Young-diagram inequalities for the SU(4) branched chain

For each n ∈ ℤ, the sites aₙ, bₙ and cₙ have four states (colours), P swaps two sites, and

H = Σₙ [P(aₙ, cₙ) + P(cₙ, aₙ₊₁) + P(aₙ, bₙ)].

Bound the ground-state energy per cell, e, in exact rationals.

Bounds and percentage ranges are rounded outwards (lower ends down, upper ends up), but values after ≈ are rounded to the nearest. The gap and percentages come from the printed bounds.

Averaged over n, let x = ⟨P(aₙ, cₙ) + P(cₙ, aₙ₊₁)⟩/2 and y = ⟨P(aₙ, bₙ)⟩, so that e = 2x + y. A block here is two groups of sites, with one coupling inside each and one between them. The sum P(A) of all swaps in a group equals Σ(column − row) over the boxes of its Young diagram, which has at most four rows and is written by row lengths. The swaps across are P(A; B) = P(A ∪ B) − P(A) − P(B), and α⊗β → γ gives the diagrams of A, B and A ∪ B. A block's lowest level, averaged over its images under the lattice's symmetries, is a linear inequality on the means, and a linear program combines these.

Single bonds give x ≥ −1 and y ≥ −1, so e ≥ −2 − 1 = −3. Such blocks of three, four, five or six gain nothing in x and y alone.

Bring in the uncoupled p = ⟨P(bₙ, cₙ) + P(cₙ, bₙ₊₁)⟩/2 and q = ⟨P(cₙ, cₙ₊₁)⟩, which must cancel in the end:
- 3P(c₁, b₂, c₂; a₂) − P(c₁, b₂, c₂) is least for [111]⊗[1] → [1111], at 3(−6 + 3) − (−3) = −6, tied with [21]⊗[1] → [211] and [3]⊗[1] → [31], so 6x + 3y − 2p − q ≥ −6.
- P(a₁, b₁, a₂, b₂, c₂; c₁) is least for [221]⊗[1] → [2211], at −5 + 2 = −3, tied with [311]⊗[1] → [3111], so 2x + 2p + q ≥ −3.
Then e = (1/4)(6x + 3y − 2p − q) + (1/4)(2x + 2p + q) + (1/4)y ≥ −3/2 − 3/4 − 1/4 = −5/2 = −2.5. An optimal point is x = −3/4, y = −1, p = −1/2, q = −1/2.

All two-group blocks of up to six among seven consecutive sites (ordered a₁, b₁, c₁, a₂, …), with 13 unknowns, stay at −5/2. The uncoupled p and q were picked with hindsight, by trying subsets of the means in this program's certificate.

From above, take products of antisymmetrized blocks. A swap is −1 inside one, and between blocks its mean is the chance of equal colours. Periods of 1, 2, 3 and 4 cells were searched.
- Single sites, repeated every cell: give colour 1 to a₁ and colour 2 to b₁, c₁. Then x = 0 and y = 0, so e ≤ 0.
- Pairs, repeated every cell: antisymmetrize a₁b₁ in colours {1, 2}; give colour 3 to c₁. Then x = 0 and y = −1, so e ≤ −1.
- Up to four sites, repeated every four cells: antisymmetrize a₁b₁ in colours {1, 2}, c₁a₂b₂ in colours {1, 3, 4}, c₂a₃b₃c₃ in a singlet and a₄b₄c₄ in colours {1, 3, 4}. Then x = (−4×1 + 2×1/4 + 2×1/6)/8 = −19/48 and y = −1, so e ≤ −43/24 ≈ −1.7917.

Numerically, weighted clusters of 8 sites certify e ≥ −2.447 (0.6 s for the best cluster tried), and a matrix-product state of bond dimension 32 certifies e ≤ −2.302 (4 s). The gap between the rational bounds −5/2 and −43/24 is 0.708, about 23% of the best upper bound's depth below the infinite-temperature energy of 0.75. By the numerical bounds, the rational lower bound's own error is 7 to 28% of that gap.

The matrix-product state has x = −0.677, y = −0.949, p = −0.520 and q = −0.044 (uncertified).